A massless particle in the Pöschl–Teller well in two dimensions: local-energy bounds for a nonlocal operator

In the continuum in two dimensions (ħ = c = 1), H = |p| + V(r), where |p| = √(−∇²) and V = −20 sech²(r). Bound the lowest level E for m = 0, |m| = 1 and |m| = 3. Gaps are relative to the binding energy.

Bounds are rounded outwards (lower ones down, upper ones up). Gaps come from the printed numbers.

Dividing out r^|m| turns each sector into the radial problem in D = 2 + 2|m| dimensions. The kernel of |p| is negative off the diagonal, so Barta's inequality survives: E ≥ inf L, with L = V + (|p|ψ)/ψ, for any positive ψ. Take ψ = z^h Q(z), with z = a²/(a² + r²), h = (D + 1)/2 and a polynomial Q. Since z^h is the Poisson kernel, |p| acts on it by a derivative in a, and further derivatives give |p|z^(h+j) = z^h Tⱼ(z)/a, with T₀ = 2hz − 1 and Tⱼ₊₁ = Tⱼ + [Tⱼ/2 − (1 − z)(hTⱼ + zTⱼ′)]/(h + j). For each number of terms, a is chosen anew and linear programs choose Q, which is rounded to integers, and interval arithmetic proves each infimum. The tables show L at a few radii, the Ritz upper bound from the same functions, and the gap between the two bounds.

For m = 0, D = 2, and the recursion starts with T₀ = −1 + 3z, T₁ = −1/3 − 2z + 5z², T₂ = −1/5 − 3z/5 − 3z² + 7z³ and T₃ = −1/7 − 12z/35 − 6z²/7 − 4z³ + 9z⁴.
- a = 0.4 and Q = 1 give L = V + (−5 + 15z)/2 ≥ −16.02, tightest at r ≈ 0.32. This ψ has ⟨|p|⟩ = 5/2 and ⟨V⟩ ≈ −17.7426.
- a = 0.6 and Q = 1 + 15z give L = V + (−10 − 45z + 125z²)/Q ≥ −15.73, tightest at r ≈ 0.23.
- a = 0.8 and Q = 14 − 53z + 69z² give L = V + (−152 + 1599z − 7080z² + 7245z³)/(12Q) ≥ −15.525, tightest at r ≈ 0 and 0.59.
- a = 0.8 and Q = 5 − 19z + 25z² + 20z³ give L = V + (−685 + 3270z − 19650z² + 9975z³ + 18900z⁴)/(84Q) ≥ −15.494, tightest at r ≈ 0.27 and 0.75.
- a = 1 and Q = 16 + 319z − 2195z² + 7273z³ − 10205z⁴ + 7236z⁵ give L ≥ −15.47255, tightest at r ≈ 0.19 and 0.49.
terms | L(0.05) | L(0.15) | L(0.3) | L(0.6) | L(1.5) | lower | upper | gap | lower bound's time
1 | −15.07 | −15.48 | −16.00 | −14.42 | −5.62 | −16.02 | −15.242 | 5.0% | 7 ms
2 | −15.64 | −15.70 | −15.69 | −14.38 | −8.12 | −15.73 | −15.458 | 1.8% | 0.1 s
3 | −15.522 | −15.521 | −15.507 | −15.524 | −4.59 | −15.525 | −15.4632 | 0.40% | 0.2 s
4 | −15.467 | −15.481 | −15.492 | −15.455 | −7.72 | −15.494 | −15.4718 | 0.14% | 0.2 s
6 | −15.47237 | −15.47252 | −15.47242 | −15.47154 | −14.568 | −15.47255 | −15.471934 | 0.0040% | 0.3 s
With up to eight terms Ritz reaches −15.471936, which leaves a gap of 0.0040% of the binding energy, itself about 15.5.

For |m| = 1, D = 4, and the recursion starts with T₀ = −1 + 5z, T₁ = −1/5 − 2z + 7z², T₂ = −3/35 − 3z/7 − 3z² + 9z³ and T₃ = −1/21 − 4z/21 − 2z²/3 − 4z³ + 11z⁴.
- a = 0.5 and Q = 1 give L = V + (−2 + 10z) ≥ −13.04, tightest at r ≈ 0.37. This ψ has ⟨|p|⟩ = 4 and ⟨V⟩ ≈ −16.31699.
- a = 0.6 and Q = 1 + 17z give L = V + (−22 − 145z + 595z²)/(3Q) ≥ −12.87, tightest at r ≈ 0.39.
- a = 0.8 and Q = 5 − 24z + 38z² give L = V + (−121 + 1985z − 9870z² + 11970z³)/(28Q) ≥ −12.61, tightest at r ≈ 0.32.
- a = 1 and Q = 119 − 371z − 1315z² + 12281z³ − 25047z⁴ + 23532z⁵ give L ≥ −12.58074, tightest at r ≈ 0.32 and 0.65.
- With four terms the search removed under 15% of the error, so no bound is listed.
terms | L(0.08) | L(0.2) | L(0.4) | L(0.8) | L(2) | lower | upper | gap | lower bound's time
1 | −12.12 | −12.60 | −13.02 | −10.37 | −2.82 | −13.04 | −12.316 | 5.7% | 9 ms
2 | −12.15 | −12.48 | −12.86 | −11.04 | −5.56 | −12.87 | −12.567 | 2.4% | 0.1 s
3 | −12.558 | −12.591 | −12.600 | −12.606 | −1.47 | −12.61 | −12.5747 | 0.28% | 0.1 s
6 | −12.57617 | −12.57919 | −12.58031 | −12.57455 | −8.30 | −12.58074 | −12.57965 | 0.0087% | 0.3 s
With up to eight terms Ritz reaches −12.57965, which leaves a gap of 0.0087% of the binding energy, itself about 12.6.

For |m| = 3, D = 8, and the recursion starts with T₀ = −1 + 9z, T₁ = −1/9 − 2z + 11z², T₂ = −1/33 − 3z/11 − 3z² + 13z³ and T₃ = −5/429 − 12z/143 − 6z²/13 − 4z³ + 15z⁴.
- a = 0.6 and Q = 1 give L = V + (−5 + 45z)/3 ≥ −8.55, tightest at r ≈ 0.50. This ψ has ⟨|p|⟩ = 20/3 and ⟨V⟩ ≈ −14.718.
- a = 0.8 and Q = 1 − 8z + 25z² give L = V + (−430 + 9000z − 80685z² + 160875z³)/(396Q) ≥ −8.282, tightest at r ≈ 0.55.
- a = 0.8 and Q = 26 − 156z + 328z² − 132z³ give L = V + (−18305 + 501525z − 2830410z² + 5139420z³ − 2123550z⁴)/(858Q) ≥ −8.199, tightest at r ≈ 0.44 and 0.83.
- a = 1 and Q = 749 − 6704z + 24070z² − 41503z³ + 33605z⁴ − 4313z⁵ give L ≥ −8.18583, tightest at r ≈ 0.42 and 0.71.
- With two terms the search removed under 15% of the error, so no bound is listed.
terms | L(0.1) | L(0.3) | L(0.6) | L(1.2) | L(3) | lower | upper | gap | lower bound's time
1 | −6.87 | −7.97 | −8.40 | −4.77 | −1.29 | −8.55 | −8.051 | 6.1% | 10 ms
3 | −7.615 | −8.002 | −8.268 | −7.811 | −0.812 | −8.282 | −8.1822 | 1.2% | 0.2 s
4 | −8.189 | −8.190 | −8.188 | −6.386 | 0.075 | −8.199 | −8.1835 | 0.19% | 0.3 s
6 | −8.1710 | −8.18351 | −8.18511 | −8.17715 | 0.672 | −8.18583 | −8.18419 | 0.020% | 0.5 s
With up to eight terms Ritz reaches −8.18420, which leaves a gap of 0.020% of the binding energy, itself about 8.19.

The step from m = 0 to |m| = 1 is between 2.8911 and 2.8929.